Temple and Schur bounds for Mn₄ as a three-armed star

All 4 sites are Mn³⁺ (s = 2). H = Σ J Sᵢ·Sⱼ over 3 bonds (model values, cm⁻¹):
J = 11 on 1–3
J = 10 on 1–4
J = 9 on 1–2
Bound E(S), the lowest energy of total spin S, and find the ground state's spin.

Bounds are rounded outwards (lower ones down, upper ones up), and the squared elements w and the terms of Schur's sum are rounded up. Errors and differences come from the printed numbers.

With S(…) summing spins, H is H₀ = 10 S₁·S(2,3,4) plus V = −S₁·S₂ + S₁·S₃. If S(2,4) and S(2,3,4) have spins a and b, H₀ has Kambe's levels ε = −5 b(b+1) + 5 S(S+1) − 30. Piece by piece,
  −S₁·S₂ ≥ −2×2 = −4
  S₁·S₃ ≥ −2×(2 + 1) = −6
So V ≥ −4 − 6 = −10.

By Weyl, a sector's nth level is at least its nth ε − 10; ρ is this bound for n = 2. Its first Kambe state has ⟨H⟩ = η ≥ E, where each bond of V adds J × projection factors × the dot product of the groups it joins. V's squared elements w to other states follow from 6j symbols, and only nonzero ones are listed. Temple gives E ≥ η − Σw/(ρ − η) if η < ρ. The Schur complement gives E ≥ L if L < ρ and Σ w/(ε − 10 − L) ≤ η − L.

S = 4, 15 multiplets: (a, b) = (4, 6) at ε = −140, (3, 5) at −80, (4, 5) at −80, (2, 4) at −30, …
  η = −140 − 1×(1/3)×(−14) + 1×(1/3)×(−14) = −140, and ρ = −90.
  To (3, 5) at −80: w < 1.576
  To (4, 5) at −80: w = (−1 − 2×1)²×52/99 < 4.728
  Temple: E ≥ −140 − 6.304/50 ≥ −140.127.
  Schur: L = −140.126 works, as 1.576/50.126 + 4.728/50.126 ≤ 0.0315 + 0.0944 = 0.1259 ≤ 0.126.

S = 3, 17 multiplets: (a, b) = (3, 5) at ε = −120, (4, 5) at −120, (2, 4) at −70, (3, 4) at −70, …
  η = −120 − 1×(3/10)×(−12) + 1×(2/5)×(−12) = −121.2. The lowest ε is degenerate, so Weyl's E ≥ −130 stands.

Diagonalization certifies −140.105199 ≤ E(4) ≤ −140.105198. Errors from that upper end, relative to η − E ≈ −140 + 140.105198 = 0.105198, with Schur and Ritz keeping the lowest Kambe states exactly:
  Weyl: ≥ −150 (9406%)
  Temple: ≥ −140.127 (21%)
  1 state: ≥ −140.126 (20%), ≤ −140 (100%)
  3 states: ≥ −140.105229 (0.029%), ≤ −140.10489 (0.29%)
  6 states: ≥ −140.105199 (<0.01%), ≤ −140.105197 (<0.01%)

For other spins Weyl gives E(2) ≥ −110 from (2, 4), E(5) ≥ −100 from (4, 6), E(1) ≥ −90 from (1, 3), and no less for the rest. So S = 4 is lowest, by between −130 + 140.105198 = 10.105198 and −121.2 + 140.105199 = 18.905199 cm⁻¹.